A lower bound from overlapping impurity models for the anion of 7-azaindole in the Hubbard model

The neutral parent is C₇H₆N₂, with the SMILES c1cnc2[nH]ccc2c1. Its nine heavy atoms, numbered in that order, have one π orbital each, and the 10 bonds are 1–2–…–9, 1–9 and 4–8. The Hamiltonian is H = −t Σ hᵢⱼ + Σ εᵢnᵢ + U Σ nᵢ↑nᵢ↓, where hᵢⱼ = Σσ (c†ᵢσ cⱼσ + h.c.) hops along a bond. Here t = 1 and U = 1, so energies are in units of t. The site energy εᵢ is −0.5 on nitrogen 3, −2 on nitrogen 5, and 0 elsewhere.

We bound E₀, the lowest energy of this finite lattice model with 11 π electrons, by writing H as small impurity models plus free electrons.

Bounds are rounded outwards (lower ones down, upper ones up). Gaps and their percentages come from the printed numbers.

The Hückel levels are −2.955, −1.952, −1.444, −0.942, −0.626, 0.742, 1.134, 1.433 and 2.110, so 11 free electrons leave an open shell, with one in the orbital at 0.742. The best determinant found gives −11.682 and a Lanczos vector of spin 1/2 over 10,584 determinants gives E₀ ≤ −11.791. The difference, 0.109, serves as the correlation energy.

Let P be the spin-summed density matrix of free electrons at a temperature τ, with the two-electron atom 5 raised by U/2. For τ = 0.3, the best of seven tried for single atoms, the chemical potential is 0.57 and the occupations, each rounded from its full value, are over 1.99 (×3), 1.98, 1.96, 0.71, 0.24, 0.10 and 0.01. In P, atom i is tied to just one other orbital, its bath fᵢ ∝ Σ Pᵢⱼcⱼ over j ≠ i. Since n↑n↓ = 0.5(n − 1)² + 0.5(n − 1), we take from H, for each atom, the two-orbital piece 0.5(nᵢ − 1)² − vΣσ(c†ᵢσfᵢσ + h.c.) + a(nᵢ − 1) + b(Σσ f†ᵢσfᵢσ − 1), with fᵢ normalized. What remains has no interaction, and the lowest energies of all the parts add up to a lower bound, although the fᵢ overlap. A piece's lowest energy is taken over all electron numbers. Below, fᵢ is row i of 100P, rounded and without its smallest entries; v, a and b are tuned; and the slack is the piece's mean in the trial state less its bound.

atom | fᵢ ∝ | v | a | b | energy ≥ | slack
1 | 62c₂ + 60c₉ − 18c₄ − 12c₃ − 9c₇ + 8c₅ − 5c₈ | 0.56 | −0.63 | −0.5 | −0.9048 | 0.023
2 | 62c₁ + 53c₃ − 17c₈ − 10c₉ + 9c₇ − 8c₄ + 6c₆ − 4c₅ | 0.38 | −0.46 | −0.31 | −0.5575 | 0.038
3 | 53c₂ + 51c₄ − 16c₅ − 15c₉ − 12c₁ − 5c₈ + 3c₆ | 0.38 | −0.79 | −0.25 | −0.6506 | 0.031
4 | 54c₈ + 51c₃ + 41c₅ − 25c₆ − 18c₁ − 10c₇ − 8c₂ | 0.51 | −0.37 | −0.34 | −0.8005 | 0.025
5 | 41c₄ + 41c₆ − 22c₇ − 16c₃ − 14c₈ + 8c₁ − 4c₂ | 0.4 | −1.41 | −0.16 | −1.0833 | 0.007
6 | 70c₇ + 41c₅ − 25c₄ − 13c₈ − 7c₉ + 6c₂ + 3c₃ | 0.36 | −0.46 | −0.29 | −0.5218 | 0.033
7 | 70c₆ + 52c₈ − 22c₅ − 11c₉ − 10c₄ − 9c₁ + 9c₂ | 0.48 | −0.64 | −0.39 | −0.7611 | 0.019
8 | 54c₄ + 52c₇ + 50c₉ − 17c₂ − 14c₅ − 13c₆ − 5c₁ − 5c₃ | 0.5 | −0.57 | −0.43 | −0.7866 | 0.028
9 | 60c₁ + 50c₈ − 15c₃ − 11c₇ − 10c₂ − 7c₆ | 0.37 | −0.57 | −0.28 | −0.5597 | 0.047

The 9 pieces add up to at least −6.6259. H's one-body matrix less theirs has eigenvalues e = −1.2101, −0.2203, 0.2528, 0.9055, 0.9761, 0.9775, 1.0984, 1.4779 and 2.0923, and the remainder is Σ e(n − 1) over those orbitals, plus Σεᵢ + (U/2)(11 − 9) = −1.5. With 11 electrons Σ e(n − 1) is at least −3.965, so E₀ ≥ −1.5 − 3.965 − 6.6259 = −12.0909. The 9 pieces' slacks add up to 0.251, which is 84% of the 0.2999 between this and the upper bound.

With P unrounded, τ sets how far the baths reach. A piece can also be a bond with its baths (orthogonalized to it and each other), any one-body terms and tuned shares of U. Each bound is found and verified in about 0.2 s for atoms and 1.0 s for bonds, and gaps are shares of the correlation energy.

τ | neighbours' share of Σ Pᵢⱼ², i ≠ j | E₀ ≥ from 9 atoms | gap | E₀ ≥ from 10 bonds | gap
0.1 | 87% | −12.180 | 357% | −11.946 | 142%
0.2 | 89% | −12.113 | 295% | −11.941 | 138%
0.3 | 90% | −12.080 | 265% | −11.930 | 128%
0.5 | 93% | −12.092 | 276% | −11.927 | 125%
0.7 | 95% | −12.135 | 316% | −11.938 | 135%
1 | 98% | −12.182 | 359% | −11.955 | 150%
2 | 99% | −12.226 | 399% | −11.981 | 174%

At τ = 0.5, the 13 connected triples with their baths (up to six orbitals, 41 s) give E₀ ≥ −11.828, a gap of 34%. Without baths, the bounds and gaps are −13.094 (1195%) for atoms, −12.707 (840%) for bonds, −12.276 (445%) for triples and −12.037 (226%) for connected sets of four. At best, −11.828 ≤ E₀ ≤ −11.791.